Is there a complete gap above band 1 of a body-centred tetragonal lattice with space group I4̄m2?

An atom in the infinite continuum has H = −∇² + V with

V = −0.8 (cos x cos z + cos y cos z) − 1.5 (cos x sin z − cos y sin z).

The coordinates are the phases bᵢ·r of the conventional cell's reciprocal basis, so ∇² = ∂x² + ∂y² + 0.75∂z², with energies in units of ħ²b₁²/2m. Reciprocal vectors G = (h, j, l) have integer entries with h + j + l even, and |G|² = h² + j² + 0.75l². Bound Δ = min E₂(k) − max E₁(k), over the whole Brillouin zone of the primitive cell.

Bounds are rounded outwards (lower ones down, upper ones up), and squared distances are rounded up. Percentages and bounds on Δ come from the printed numbers, unless marked “before rounding” or “by slope”.

Term by term V ≥ −(0.8×2 + 1.5×2) = −4.6, and subdividing the cell proves V ≥ v = −3.01. Treated as separate oscillators (uncertified), the wells give Δ ≈ 0.65.

well at (in units of π) | per primitive cell | V | curvatures κ | quanta √(2κ) | lowest level
(0, 1, 1/2) | 1 | −3.00 | 1.50, 1.50, 2.25 | 1.73, 1.73, 2.12 | −0.21
(0, 0, 0) | 1 | −1.60 | 0.800, 0.800, 1.20 | 1.26, 1.26, 1.55 | 0.44

Symmetry and time reversal leave 1/16 of the zone, a polyhedron with corners Γ = (0, 0, 0), (1/2, 1/2, 0), (1/2, 1/2, 1/2), (0, 0, 1), (7/8, 0, 0), (1/8, 0, 1), (7/8, 1/8, 0) and (1/8, 1/8, 1), where |k|² ≤ 25/32. Plane waves up to a cutoff give upper bounds. On the rest H(k) ≥ d(G) = (|G| − |k|max)² − 3.01. If every d exceeds 0.7, subtracting Σ V|G⟩⟨G|V/(d − 0.7) over them (Schur) gives a lower matrix, whose levels below 0.7 are lower bounds at every k. Where a coarse search puts the edges, the two matrices give:

G² up to | waves | least d | E₁ at (0, 0, 1) | E₂ at (1/2, 1/2, 0)
5 | 27 | (√5.75 − 0.884)² − 3.01 ≈ −0.7 | ≤ −0.453, no lower bound | ≤ 0.090, no lower bound
8 | 63 | (√9.75 − 0.884)² − 3.01 ≈ 2.0 | [−0.555, −0.537] | [−0.028, −0.012]
14 | 145 | (√15.75 − 0.884)² − 3.01 ≈ 6.5 | [−0.54302, −0.54223] | [−0.01640, −0.01627]

With 145 waves, the symmetry points and corners show that Δ ≤ −0.016 + 0.544 = 0.528:

k | levels for V = 0 | E₁ | E₂
Γ | 0, 7/4 (×8) | [−0.743, −0.741] | [0.560, 0.562]
(1/2, 0, 1/2) | 7/16 (×2) | [−0.618, −0.616] | [0.089, 0.090]
(1/2, 1/2, 0) | 1/2 (×2) | [−0.579, −0.578] | [−0.017, −0.016]
(1/2, 1/2, 1/2) | 11/16 (×4) | [−0.577, −0.575] | [0.007, 0.008]
(0, 0, 1) | 3/4 (×2) | [−0.544, −0.542] | [0.111, 0.112]
(7/8, 0, 0) | 0.77 (×3) | [−0.546, −0.545] | [0.100, 0.102]
(7/8, 1/8, 0) | 25/32 (×4) | [−0.549, −0.547] | [0.089, 0.090]

In between, use that H(k) − |k|² is affine in k. Cut the domain into five cells and freeze the lowest state of each centre. Its energy is at least E₁ and convex in k, so the corners prove E₁ ≤ −0.222:

corners | top Ritz value there
Γ, (0, 0, 1), (1/8, 0, 1), (1/8, 1/8, 1) | −0.350, −0.462, −0.462, −0.454
Γ, (1/2, 1/2, 0), (1/2, 1/2, 1/2), (7/8, 1/8, 0) | −0.461, −0.503, −0.400, −0.329
Γ, (1/2, 1/2, 1/2), (1/8, 0, 1), (1/8, 1/8, 1) | −0.422, −0.371, −0.395, −0.411
Γ, (1/2, 1/2, 1/2), (7/8, 0, 0), (1/8, 0, 1) | −0.505, −0.389, −0.222, −0.247
Γ, (1/2, 1/2, 1/2), (7/8, 0, 0), (7/8, 1/8, 0) | −0.402, −0.360, −0.393, −0.406

For E₂, cut the domain afresh, and in each cell add to the lower matrix a large multiple of the projector on the centre's lowest state. That has rank one, so the least eigenvalue μ is still at most E₂. For any point c, μ − |k − c|² is concave in k, so its least value at the corners bounds the whole cell. With rounded entries this gives E₂ ≥ −0.347:

corners | μ there | c | squared distance to c | least difference
Γ, (0, 0, 1), (1/8, 0, 1), (1/8, 1/8, 1) | 0.495, 0.062, 0.054, 0.046 | (0.09, 0.09, 0.79) | 0.485, 0.050, 0.043, 0.036 | 0.010
Γ, (1/2, 1/2, 0), (1/2, 1/2, 1/2), (7/8, 1/8, 0) | 0.481, −0.061, −0.034, 0.041 | (0.62, 0.38, 0.21) | 0.562, 0.062, 0.092, 0.164 | −0.126
Γ, (1/2, 1/2, 1/2), (1/8, 0, 1), (1/8, 1/8, 1) | 0.514, −0.071, 0.027, 0.023 | (0.34, 0.29, 0.71) | 0.578, 0.103, 0.194, 0.137 | −0.174
Γ, (1/2, 1/2, 1/2), (7/8, 0, 0), (1/8, 0, 1) | 0.526, −0.077, −0.005, −0.018 | (0.5, 0, 0.5) | 0.438, 0.250, 0.329, 0.329 | −0.347
Γ, (1/2, 1/2, 1/2), (7/8, 0, 0), (7/8, 1/8, 0) | 0.452, −0.044, 0.060, 0.046 | (0.65, 0.29, 0.29) | 0.570, 0.100, 0.198, 0.141 | −0.144

Conversely, E₁ ≥ −0.54302 at (0, 0, 1) and E₂ ≤ −0.01627 at (1/2, 1/2, 0), so Δ ≤ 0.52675. The slack is the distance to that, as a share of its size. Now bisect the worst cell repeatedly, each half keeping its parent's bound if that is better. Here the corner values and distances aren't rounded. For comparison, the last column uses only that √(E + 3.01) has slope at most 1 in k, with at least as many cells.

cells | max E₁ ≤ | min E₂ ≥ | Δ ≥ | slack | time | Δ ≥, by slope
5 + 5 | −0.222 | −0.340 | −0.118 | 122% | 0.3 s | −3.622
8 + 8 | −0.329 | −0.171 | 0.158 | 70% | 0.6 s | −3.201
40 + 40 | −0.435 | −0.070 | 0.365 | 31% | 3.3 s | −1.583
200 + 200 | −0.529 | −0.017 | 0.512 | 2.8% | 17 s | −0.589
800 + 200 | −0.5422 | −0.0167 | 0.5255 | 0.24% | 27 s | −0.078

So 0.5255 ≤ Δ ≤ 0.52675, and the gap is complete. Before rounding, the cutoff's uncertainty in the two levels behind the upper bound makes up 77% of this interval. The cells that could still hold the edges are too spread out to locate them. The oscillator estimate is about 1.2 times the gap.

The same proof at other depths gives:

V scaled by | max E₁ | min E₂ | Δ
0.25 | [0.560, 0.570] | [0.453, 0.459] | [−0.117, −0.101]
0.5 | [0.237, 0.247] | [0.342, 0.346] | [0.095, 0.109]
0.75 | [−0.135, −0.124] | [0.180, 0.182] | [0.304, 0.317]
1 | [−0.54302, −0.5422] | [−0.0167, −0.01627] | [0.5255, 0.52675]

The gap opens between 0.25 and 0.5 times this depth.